Bosons with frustrated hopping on the Shastry–Sutherland lattice at fixed chemical potential: moment bootstrap

Each site of the infinite Shastry–Sutherland lattice (a square lattice with orthogonal diagonals in every second square) holds any number of bosons, n = b†b. A site has 4 square bonds and 1 diagonal bond.
H = Σ_square (b_i†b_j + h.c.) + 3 Σ_diagonal (b_i†b_j + h.c.) + 15 Σ n_i(n_i − 1) − 6 Σ n_i.
Bound e, the lowest energy per site over all particle numbers.

Bounds and proved ranges are rounded outwards (lower ends down, upper ends up). Gaps come from the rounded bounds.

For a first lower bound, dropping (b_i + b_j)†(b_i + b_j) ≥ 0 from every bond leaves 15n(n − 1) − 13n on each site. For n = 0, 1, 2, … this convex function starts 0, −13, 4, 51, so e ≥ −13.

Trial states give the upper bounds −6 from mean-field theory, which has n = 1; −6.619 from a product of clusters of 4 sites.

The bootstrap works with the moments of a large periodic lattice's ground state, which stays a ground state when averaged over the space group, complex conjugation and the global phase. Let 1 be a neighbour of site 0 across a square bond and 2 be a neighbour across a diagonal bond, and average over the choices. Then
e = −6⟨n⟩ + 15⟨b†²b²⟩ + 4⟨b₀†b₁⟩ + 3⟨b₀†b₂⟩.
Minimizing this under constraints that the ground state obeys gives a lower bound. For any operators O, the matrix ⟨O†O′⟩ is positive (positivity), and ⟨[H, O]⟩ = 0 (stationarity). As no O can lower the energy, the matrix G(O, O′) = ½⟨O†[H, O′] + O′†[H, O]⟩ is positive too (stability). For example,
G(b, b) = 6⟨n⟩ − 30⟨b†²b²⟩ − 4⟨b₀†b₁⟩ − 3⟨b₀†b₂⟩
G(b†, b†) = −6 + 54⟨n⟩ + 30⟨b†²b²⟩ + 4⟨b₀†b₁⟩ + 3⟨b₀†b₂⟩
G(n, n) = −4⟨b₀†b₁⟩ − 3⟨b₀†b₂⟩
G(b², b²) = −18⟨b†²b²⟩ − 60⟨b†³b³⟩ − 8⟨b₀†²b₀b₁⟩ − 6⟨b₀†²b₀b₂⟩
G(b†b², b†b²) = −24⟨b†²b²⟩ − 84⟨b†³b³⟩ − 30⟨b†⁴b⁴⟩ − 8⟨b₀†²b₀b₁⟩ − 6⟨b₀†²b₀b₂⟩ − 4⟨b₀†³b₀²b₁⟩ − 3⟨b₀†³b₀²b₂⟩
G(b†², b†²) = 36 + 432⟨n⟩ + 378⟨b†²b²⟩ + 60⟨b†³b³⟩ + 16⟨b₀†b₁⟩ + 12⟨b₀†b₂⟩ + 8⟨b₀†²b₀b₁⟩ + 6⟨b₀†²b₀b₂⟩
G(b, b†b²) = −24⟨b†²b²⟩ − 30⟨b†³b³⟩ − 4⟨b₀†²b₀b₁⟩ − 3⟨b₀†²b₀b₂⟩

The first rung is positivity for the operators 1, b₀², b₀³, and b, b† and n on site 0 and its 5 neighbours. Later rungs add stationarity and stability, which grow with the moments in use, and these groups of operators with their adjoints (not counting any that the first rung has):
hops (10 operators): b_i†b_j, n_j on bonds at site 0
far (22 operators): b within two steps
cubics (52 operators): b_i, n_i b_i, n_i b_j, b_i†b_j² on the hops' bonds
pairs (21 operators): b_i², b_i b_j there
quartics (31 operators): b_i†²b_i², b_i†²b_i b_j, n_i n_j there
integers: ⟨O†(n₀ − m)(n₀ − m − 1)O′⟩ is positive, for m = 0…3 and O of degree 2 or less
Each dual certificate is checked in interval arithmetic. Its residual is controlled by a priori bounds ⟨b†ᵏbᵏ⟩ ≤ 1.5, 0.63, 0.27, 0.15, … for k = 1, 2, …, which follow from G(bᵏ, bᵏ) ≥ 0.

Each row keeps the earlier constraints. Where there was a choice, the first column shows the gap that each candidate would leave, and the best was taken. Gaps to −6.619 are relative to the size of the best trial state's hopping energy, which is 1.18.
gap if added | added | moments | largest matrix | e ≥ | gap | seconds (other candidates excluded)
– | first rung | 15 | 7 | −9.667 | 258% | 0.02
– | stationarity and stability | 30 | 7 | −9.667 | 258% | 0.03
hops 116%, far 258%, cubics 35%, pairs 258%, quartics 258%, integers 258% | cubics | 167 | 32 | −7.032 | 35% | 0.07
hops 32%, far 29%, pairs 26%, quartics 33%, integers 22% | integers | 287 | 32 | −6.882 | 22% | 0.2
hops 22%, far 16%, pairs 22%, quartics 22% | far | 411 | 43 | −6.809 | 16% | 0.5
hops 16%, pairs 16%, quartics 16% | pairs | 499 | 43 | −6.806 | 16% | 1
hops 16%*, quartics 15% | quartics | 587 | 43 | −6.801 | 15% | 0.8
– | hops | 1782 | 48 | −6.796 | 15% | 9
The last rung has 205 stationarity equations. Its gap is 66% without stability, 26% without cubics, 20% without far, 16%* without quartics, 16% without integers and still 15% without any one of hops, stationarity or pairs. An asterisk means that the solver stalled short of the optimum, and the entry is the best that was certified with those constraints or some of them.

Some optimal moments of the first and last rungs follow. They are uncertified, and quantities at an optimum use their unrounded values. Extremizing a moment on the last rung, with the energy held below the best trial state's, proves a range for it. A dash marks a first-rung moment that isn't in e, or a range that wasn't calculated.
moment | first rung | last rung | proved range
⟨n⟩ | 1.000 | 0.995 | 0.936 to 1.004
⟨b†²b²⟩ | 0.000 | 0.045 | 0.033 to 0.051
⟨b₀†b₁⟩ | −0.33 | −0.11 | −0.16 to −0.04
⟨b₀†b₂⟩ | −0.778 | −0.350 | –
⟨n₀n₁⟩ | – | 0.987 | –
⟨b†³b³⟩ | – | 0.0005 | –
At the last optimum, G(b, b†b²)² ≤ G(b, b) G(b†b², b†b²) reads 0.359² ≤ 6.13 × 0.356. The bounds leave open whether the density is exactly 1. Maximizing e under the same constraints, with no trial state, gives e ≤ −6.264. In all, −6.796 ≤ e ≤ −6.619. Fitted to the last rung's moments, the operator A ≈ b₀ + 9.59n₀b₀ + 0.79 Σ_square b_j + 2.56 Σ_diagonal b_j − 0.11n₀ Σ_square b_j − 0.55n₀ Σ_diagonal b_j + 0.36 Σ_square n_j b_j + 1.25 Σ_diagonal n_j b_j has ⟨A†A⟩ = 0.0064 before rounding, against 0.99 for its first term alone, so its square is a nearly tight constraint.

With stationarity, stability, cubics, integers and far added, at other chemical potentials:
coefficient of Σ n | e ≥ | trial state's e | ⟨n⟩
3/2 | −0.91 | −0.75 | 0.34 to 0.62
−27/2 | −14.33 | −14.11 | 0.978 to 1.029
−21 | −21.89 | −21.61 | 0.98 to 1.17